A moment hierarchy for spins 3/2 on a fullerene cage of 12 pentagons and 5 hexagons

All 30 sites have spin s = 3/2. H = Σ J Sᵢ·Sⱼ over 45 bonds:
J = 4 on 1–14, 2–12, 3–10, 4–8, 5–6, 17–30, 19–29, 21–28, 23–27, 25–26
J = 3 on the path 1–2–…–5, the path 6–7–…–25, the path 26–27–…–30, 1–5, 6–15, 7–18, 9–20, 11–22, 13–24, 16–25, 26–30
It has 1.2×10¹⁸ states and 20 site symmetries. Enclose its ground-state energy E₀.

Bounds are rounded outwards (lower ones down, upper ones up). Gaps and percentages come from the printed bounds.

Luttinger–Tisza. As a matrix, J + diag(μ) ⪰ 0 for μ = 7 on {1…5,26…30}, 8.13 on {6,8,10,12,14,17,19,21,23,25} and 8.23 on {7,9,11,13,15,16,18,20,22,24}. Then H + ½Σ μSᵢ² is a sum of squares, and E₀ ≥ −½Σ μ s(s+1) = −½(10×7×3.75 + 10×8.13×3.75 + 10×8.23×3.75) ≥ −438.00. With s² instead, unentangled states have ⟨H⟩ ≥ −262.80.

Or split H into solvable pieces and their symmetry images, and add up the minima. S(A) sums the spins on the sites A:
  1.5 S₁·S(2,5,14) ≥ −1.5×(3/2)×(9/2 + 1) = −12.375 [10 images]
  1.5 S₆·S(5,7,15) ≥ −1.5×(3/2)×(9/2 + 1) = −12.375 [10 images]
  1.5 S₇·S(6,8,18) ≥ −1.5×(3/2)×(9/2 + 1) = −12.375 [10 images]
  S₁·S₁₄ ≥ −(3/2)×(3/2 + 1) = −3.75; likewise S₂·S₁₂, S₃·S₁₀, S₄·S₈, S₅·S₆, S₁₇·S₃₀, S₁₉·S₂₉, S₂₁·S₂₈, S₂₃·S₂₇ and S₂₅·S₂₆
Pairs in several pieces get their full J: 2×1.5 = 3 on 1–2, 6–7, 7–18; 2×1.5 + 1 = 4 on 1–14 (and pairs equivalent by symmetry). So E₀ ≥ −10×12.375 − 10×12.375 − 10×12.375 − 10×3.75 = −408.75. Luttinger–Tisza's optimum would make 1.5 S₇·S(6,8,18) ≈ −15.4, below its minimum.

Matrix-product states of spin 1 keeping 10, 30, 100 and 300 multiplets (160 s) certify E₀ ≤ −300.84, −311.85, −316.86 and −318.15. From below, minimize ⟨H⟩ over moments that obey ⟨O†O⟩ ≥ 0 for O in a growing span of operators, and two commutator conditions that any ground state meets. Quadratics are Sᵢ·Sⱼ, Sᵢ×Sⱼ and the symmetric traceless tensors SᵢᵃSⱼᵇ (also with i = j). Gaps are relative to the best trial energy, −318.15:
  the identity and the 30 spins, which is Luttinger–Tisza with the best μ (33 moments, <0.1 s): E₀ ≥ −437.70, gap 38%
  + quadratics on the 45 bonds (312 moments, 0.2 s): E₀ ≥ −338.29, gap 6.3%
  + quadratics on 135 pairs within distance 2 (1499 moments, 5 s): E₀ ≥ −335.82, gap 5.6%
  + ⟨[H, Sᵢ·Sⱼ×Sₖ]⟩ = 0 on connected sites (1499 moments, 5 s): E₀ ≥ −335.74, gap 5.5%
  + ⟨[O†, [H, O]]⟩ ≥ 0 on bonds (1499 moments, 6 s): E₀ ≥ −335.70, gap 5.5%
So −11.190 ≤ E₀/30 ≤ −10.605. Entanglement gains at least −262.8 + 318.15 = 55.35, and the enclosure's width, 17.55, is 32% of that.

The quadratics gain 101.88 in reaching −335.82. That bound falls to −343.71 (8% of the gain lost) without Sᵢ·Sⱼ, falls to −409.54 (72% of the gain lost) without Sᵢ×Sⱼ and barely changes without the tensors.

Uncertified mean ⟨Sᵢ·Sⱼ⟩ in the last relaxation (trial state in brackets), for 145 of the 435 pairs:
  distance 1: −2.06 (−1.90) on 10 pairs like 1–2, −2.38 (−2.16) on 10 pairs like 1–14, −2.31 (−2.26) on 20 pairs like 6–7, −2.69 (−2.59) on 5 pairs like 7–18
  distance 2: 0.77 (0.66) on 10 pairs like 1–3, 0.57 (0.41) on 20 pairs like 1–6, 0.75 (0.65) on 20 pairs like 1–13
  distance 3: 0.10 (0.20) on 20 pairs like 1–7
  distance 4: 0.72 (0.57) on 10 pairs like 1–9
  distance 5: 0.43 (0.33) on 20 pairs like 1–19
The pieces' gap of 28% arises as the trial state's unrounded correlations give 1.5 S₁·S(2,5,14) ≈ −9.0 against −12.375, 1.5 S₆·S(5,7,15) ≈ −10.0 against −12.375, 1.5 S₇·S(6,8,18) ≈ −10.7 against −12.375 and S₁·S₁₄ ≈ −2.2 against −3.75.

With ⟨H⟩ at most the trial energy, quadratics and commutators certify that in any ground state ⟨Sᵢ·Sⱼ⟩, averaged over the 10 pairs like 1–2, is in [−2.51, −0.87], out of [−3.75, 2.25]. Likewise S(S+1) ≤ 68.4, so the total spin is at most 7.